Zero-point energy of ⁸⁵Rb¹⁶O from local energies

The ²Π state of ⁸⁵Rb¹⁶O, not rotating and with electron spin ignored, is modelled in cm⁻¹ on the whole line by

H = −1.803 d²/dx² + V, V = 16180y² − 900y³ + 1600y⁴, y = 1 − e⁻ˣ < 1.

Here x = 1.2(r − 2.498) for a bond length r in Å, and the reduced mass 13.46 u gives the kinetic coefficient K = 1.803. V was fitted to CCSD(T)/def2-TZVPP energies from 2.21 to 3.01 Å (rms error 2 cm⁻¹ about its unrounded minimum) and made to keep a single well outside that range; the rounded numbers define H.

Enclose the lowest eigenvalue E₀, and test the spectroscopic formulas for ⁸⁵Rb¹⁶O against it. All claims are about this model, not about experiment.

Bounds, including any figure marked "at least", are rounded outwards (lower ones down, upper ones up). Slacks and percentages come from the printed numbers.

Expanding, V = 16180(x² − 1.056x³ + 0.7657x⁴ + …). Perturbation theory then gives levels Y₀₀ + ωₑ(v + ½) − ωₑxₑ(v + ½)², with ωₑ = 2√(1.803·16180) = 341.599415, ωₑxₑ = 1.696454 and Dunham's constant Y₀₀ = 0.078176.

A Morse curve D(y − η)² has levels (2v + 1)√(KD)(1 − η) − K(v + ½)². With D = 16053.4 and η = 0, V minus that curve is about 126.6y² − 900y³ + 1600y⁴, which is at least 0 (lowest at y = 0.000). So

E₀ ≥ √(1.803·16053.4) − 1.803/4 ≥ 169.67.

For A = d/dx + W(y), H = K A†A + U with U = V − KW² + K(1 − y)dW/dy, so E₀ ≥ min U. A linear W repeats the Morse comparison. A term wy² in W would cancel the −900y³ at w ≈ −2.63, and keeps U bounded below for |w| < √(1600/1.803) = 29.8. Take

W = −0.5277 + 94.79y − 2.62y²,
U ≈ 170.4043 + 0.02049y − 15.75y² − 4.451y³ + 1588y⁴.

U has minima 170.3653 at y = −0.070 and 170.3651 at y = 0.071, so E₀ ≥ 170.365. That removes 89% of the Morse bound's slack. It is still 0.088 under the best upper bound below, 170.4529599. In an uncertified grid solution the discarded K⟨A†A⟩ accounts for 0.00013 cm⁻¹, and the rest is the mean of U above the bound.

From above, take φ = exp(−94.36x − 94.9e⁻ˣ). Integrating by parts, 189.8⟨yⁿ⁺¹⟩ = (1.08 − n)⟨yⁿ⟩ + n⟨yⁿ⁻¹⟩, so ⟨y⟩ = 0.005690, ⟨y²⟩ = 0.0052711023, ⟨y³⟩ = 3.4410×10⁻⁵ and ⟨y⁴⟩ = 8.29675×10⁻⁵. The kinetic energy is 1.803·94.36/2, and

E₀ ≤ ⟨H⟩ ≈ 85.065540 + 85.286435 − 0.030969 + 0.132748, at most 170.45376.

The local energy Hφ/φ ≈ 170.579 + 13.69y − 57.84y² − 900y³ + 1600y⁴ has variance σ² = 0.86982. Also V ≥ 16090(y − 0.0004)² − 1, which puts E₁ above 505.7. Temple's inequality, E₀ ≥ ⟨H⟩ − σ²/(E₁ − ⟨H⟩), then lowers ⟨H⟩ by 0.86982/(505.7 − 170.45376) ≈ 0.002595, to E₀ ≥ 170.45115.

Now multiply φ by a polynomial F(y). Any positive ψ gives Barta's bound E₀ ≥ min Hψ/ψ, which is the factorization with W = −ψ′/ψ; a linear program chooses F for it. Temple's bound uses the F of lowest energy (Ritz's). Each slack is the distance below 170.4529599, relative to the anharmonic shift |E₀ − ωₑ/2| = 0.347.

degree ≤ | Barta | slack | Temple | slack | Ritz (upper) | time
0 | 148.62 | 6290% | 170.45115 | 0.52% | 170.45376 | 200 ms
2 | 169.24 | 350% | 170.4511 | 0.54% | 170.45374 | 400 ms
4 | 170.385 | 20% | 170.4529589 | 0.00029% | 170.4529600 | 500 ms
6 | 170.45249 | 0.14% | 170.4529598 | 2.9×10⁻⁵% | 170.4529599 | 700 ms
8 | 170.452933 | 0.0078% | 170.4529598 | 2.9×10⁻⁵% | 170.4529599 | 1.1 s

Barta's certificate for degree ≤ 4 is F = 1 − 0.01236y + 0.045y² + 0.904y³ + 0.4y⁴. Its local energy dips to 170.3859 at y = −0.072 and 170.3863 at y = 0.072, while φ has an rms width of 0.072 in y. Sturm's theorem shows that neither F nor (H − 170.385)(Fφ)/φ has a root with y ≤ 1.

Barta's bound passes Temple's for φ alone at degree 6. For ⁸⁵Rb¹⁶O the best enclosure is 170.4529598 ≤ E₀ ≤ 170.4529599 cm⁻¹. Hence ωₑ/2 = 170.800 is too high by at least 0.34, ωₑ/2 − ωₑxₑ/4 = 170.3756 is too low by at least 0.077 and ωₑ/2 − ωₑxₑ/4 + Y₀₀ = 170.453770 is too high by at least 0.00081.

Gaps and ratios use the printed bounds unless stated. Intermediate decimals and uncertified values are each rounded from full precision. The final lower bound is the table's at degree 6, and the worked certificates are lower rungs.